Free energy of the spin-½ XYZ model on the medial bow-tie lattice with two types of bond at T = 12

The infinite medial bow-tie lattice has sites A to E in each cell (x,y). With a bare letter meaning cell 0, the bonds of type 1 are the translates of A–B, A–C, A–D(0,−1), A–E(0,−1), B–C, B–D, C–E and D–E; those of type 2 are the translates of B–C(−1,0) and D–E(−1,0). Each site has Pauli matrices X, Y, Z, and H is the sum of XᵢXⱼ + 2 YᵢYⱼ + 4 ZᵢZⱼ over bonds of type 1 and −(1/2) XᵢXⱼ − YᵢYⱼ − 2 ZᵢZⱼ over bonds of type 2. Bound f = −T ln tr e^(−H/T) per site.

Bounds are rounded outwards (lower ones down, upper ones up). Gaps and their scale Δ come from the printed numbers, and Δ is rounded up.

Cover the lattice with copies of a tile of N sites. The product of their Gibbs states gives Nf ≤ −T ln tr e^(−H_tile/T) + ⟨cut bonds⟩ (Gibbs–Bogoliubov).

The tile 1 = A, 2 = B, 3 = C, 4 = D, 5 = E has the trace 2e^(1.70) + 2e^(1.47) + 2e^(0.95) + 2e^(0.71) + 2e^(0.57) + … ≈ 48.37, and the cut bonds average zero, so f ≤ −9.3093.

These are the bounds from the tiles found to keep the most squared coupling, with times that leave out that search.
N | bonds kept | f ≤ | time
5 | 6 of 10 | −9.3093 | <0.01 s
10 | 14 of 20 | −9.4305 | 0.2 s

Now order the sites by y, then x, then letter. Give each a shield, a few earlier sites, and let h be its bonds to earlier sites. By strong subadditivity, f is at least the mean over sites of ⟨h⟩ − T[S(site and shield) − S(shield)]. Each term alone is at least −T ln λmax(R), where R is e^(−h/T) traced over the site.
A has the earlier neighbours E(0,−1), D(0,−1), and R has eigenvalues 2.000, 2.171, 2.522, 2.609. Its shield then grows by C(−1,0), E(−1,0).
B has the earlier neighbours A, C(−1,0), and R has eigenvalues 2.059, 2.102, 2.274, 2.349. Its shield then grows by E(−1,0), D(1,−1).
C has the earlier neighbours B, A, and R has eigenvalues 2.000, 2.171, 2.522, 2.609. Its shield then grows by D(1,−1), E(1,−1).
D has the earlier neighbours B, E(−1,0), and R has eigenvalues 2.059, 2.102, 2.274, 2.349. Its shield then grows by C, D(−1,0).
E has the earlier neighbours D, C, and R has eigenvalues 2.000, 2.171, 2.522, 2.609. Its shield then grows by D(1,−1), E(1,−1).
So −(12/5) ln(2.609 × 2.349 × 2.609 × 2.349 × 2.609) gives f ≥ −11.01. The Markov entropy decomposition instead minimizes that mean over density matrices that agree wherever their images under H's symmetries overlap, with shields grown to k sites. Its gap to the best tiling's f ≤ −9.4305 is given relative to Δ = 1.36, the most that the best lower bound lets f lie below −T ln 2.
k | unknown averages | f ≥ | gap/Δ | time
2 | 21 | −9.8323 | 30% | 0.1 s
3 | 123 | −9.6913 | 19% | 0.2 s
4 | 534 | −9.6739 | 18% | 0.6 s

These are some uncertified averages in the density matrices that attain those bounds.
average | k = 2 | k = 3 | k = 4
⟨XX⟩ on A, B | −0.103 | −0.106 | −0.109
⟨YY⟩ on A, B | −0.143 | −0.145 | −0.149
⟨ZZ⟩ on A, B | −0.222 | −0.228 | −0.223
⟨XX⟩ on B, C | −0.112 | −0.105 | −0.106
⟨YY⟩ on B, C | −0.160 | −0.145 | −0.146
⟨ZZ⟩ on B, C | −0.313 | −0.253 | −0.256
⟨XX⟩ on B, D | −0.119 | −0.133 | −0.129
⟨YY⟩ on B, D | −0.180 | −0.189 | −0.184
⟨ZZ⟩ on B, D | −0.362 | −0.360 | −0.354

With translations as the only lattice symmetry, k = 3 gives −9.7027. For comparison, the high-temperature series −T ln 2 − (357/20)T⁻¹ + (84/5)T⁻² + (3479/32)T⁻³ is no bound. It is set beside the bounds on f here.
T | k = 3 ≥ | tiles ≤ | series
48 | −33.638 | −33.572 | −33.635
24 | −17.356 | −17.224 | −17.342
12 | −9.692 | −9.430 | −9.626
6 | −6.565 | −6.076 | −6.164
3 | −5.706 | −4.875 | −2.136